Sum-rule bounds on the π polarizability of 3-fluorofuran

3-Fluorofuran, C₄H₃FO, is the planar ring O–CH–C(F)–CH–CH, numbered 1 to 5 in that order, with F6 on C3. The ring atoms lie on a circle in the yz plane, with z pointing from its centre to O1 and numbers increasing from +z towards +y, and outside bonds are radial. It has O1–C2 = 1.35, C2–C3 = 1.37, C3–C4 = 1.42, C4–C5 = 1.38, C5–O1 = 1.34, C3–F6 = 1.33 and C–H = 1.09 Å. Ĥ is the Coulomb Hamiltonian of 8 π electrons (36 more are frozen) in 6 orbitals: π₁² π₂² π₃² π₄² of Hartree–Fock (RHF) in cc-pVDZ, and the 2 virtual π combinations closest to the STO-3G space. Its rounded integrals define a finite-basis problem, not the continuum one. Energies are in Eh, with totals counted from E(RHF) = −327.483 Eh. The Fock levels are π₁ −0.703 (76% on F6), π₂ −0.646 (59% on O1), π₃ −0.398 (39% on C4), π₄ −0.325 (40% on C2), π₅ 0.237 (34% on C5) and π₆ 0.341 (37% on C3). Percentages are uncertified weights of orbitals on atoms and, below, of vectors in excitations i → a of the RHF determinant (only the largest are listed).

ψ is the lowest of 105 ¹A′ states (in Cs). An excited state n, at ω above it, has strength s = |⟨n|Z|ψ⟩|², where Z sums the electrons' coordinates. Bound α_zz = 2Σs/ω, and likewise α_yy, in atomic units, from the sums m_k = Σsωᵏ, which are expectation values in ψ, and a sharp floor under ω. Bounds are rounded outwards. Widths are taken from the printed bounds; other table entries, intermediate steps and diagnostics use unrounded values.

Z takes ψ into 104 excited ¹A′ states, as 50% π₃ → π₅ and 41% π₄ → π₆. The lowest (40% π₃ → π₅) has ω ≥ Δ = 0.313. Both ψ and Δ come from an untimed diagonalization, and are then verified. The sums are m₀ = 3.70535, m₁ = 1.79330, m₂ = 0.886206 and m₃ = 0.451993. Putting every ω at Δ gives Unsöld's α_zz ≤ 2m₀/Δ = 7.4107/0.313 ≈ 23.7. The mean is a₁ = m₁/m₀ = 0.48398, so by convexity α_zz ≥ 7.4107/0.48398 ≈ 15.31. With the variance b₁² = m₂/m₀ − a₁² ≈ 0.00494, the worst case is a 2×2 matrix with elements a₁, b₁ and a* that has one level at Δ. That needs a* = 0.313 + 0.00494/(0.48398 − 0.313) ≈ 0.3419, so α_zz ≤ 7.4107/(0.48398 − 0.00494/0.3419) ≈ 15.79. From m₃ the true element is a₂ ≈ 0.7786, and 7.4107/(0.48398 − 0.00494/0.7786) ≈ 15.515 is a lower bound again. In general the sums through m_2k fix k Lanczos steps, and α_zz = 2m₀/(a₁ − b₁²/(a₂ − b₂²/…)). As the derivatives of 1/ω alternate in sign, this is too low when cut off after a_k (Gauss), and too high when closed by the a* that puts a pole at Δ (Radau):
k | a_k | b_k | a* | α_zz ≥ | ≤ | width/middle
1 | 0.4840 | 0.07025 | 0.3419 | 15.31 | 15.79 | 3.1%
2 | 0.7786 | 0.2467 | 0.4524 | 15.515 | 15.559 | 0.28%
3 | 0.9664 | 0.4987 | 0.7968 | 15.5334 | 15.5433 | 0.064%
4 | 1.461 | 0.6504 | 0.9497 | 15.5377 | 15.5404 | 0.017%

The 4 steps take 0.4 ms. At k = 2, Gauss puts the rounded strengths 3.525 at 0.468 and 0.180 at 0.794, and Radau 0.145 at 0.313, 3.486 at 0.482 and 0.074 at 0.920. The uncertified spectrum's main lines are 0.0424 at 0.313 (40% π₃ → π₅), 2.95 at 0.462 (41% π₃ → π₅) and 0.521 at 0.535 (36% π₂ → π₅). Radau's pole at Δ gives 6.0% of its bound, but the real level only 1.7% of α_zz. The upper side has 43% of the unrounded slack. The oscillator strengths sum to 2m₁ = 3.59, against 8 active electrons.

Y takes ψ into 104 excited ¹A′ states, as 60% π₄ → π₅ and 28% π₃ → π₆. The lowest (40% π₃ → π₅) has ω ≥ Δ = 0.313. Here m₀ = 2.495, so α_yy ≤ 4.991/0.313 ≈ 16.0, and then:
k | a_k | b_k | a* | α_yy ≥ | ≤ | width/middle
1 | 0.4637 | 0.09820 | 0.3770 | 10.76 | 11.40 | 5.8%
2 | 0.7422 | 0.3348 | 0.6199 | 11.07 | 11.18 | 0.99%
3 | 1.156 | 0.4692 | 0.7239 | 11.120 | 11.142 | 0.20%

By each table's last row, the difference α_zz − α_yy lies in [4.3957, 4.4204], and its sign is settled at k = 1. At a frequency ν < 0.313, 2/ω becomes 1/(ω − ν) + 1/(ω + ν). At k = 4, the ν² coefficient of α_zz lies in [70.44, 70.74], and α_zz(ν) in:
ν | k = 1 | k = 2 | k = 4
0.094 | [15.91, 16.56] | [16.154, 16.225] | [16.1870, 16.1931]
0.19 | [18.1, 19.8] | [18.51, 18.78] | [18.599, 18.640]
0.28 | [23.0, 34.8] | [23.9, 26.7] | [24.31, 25.11]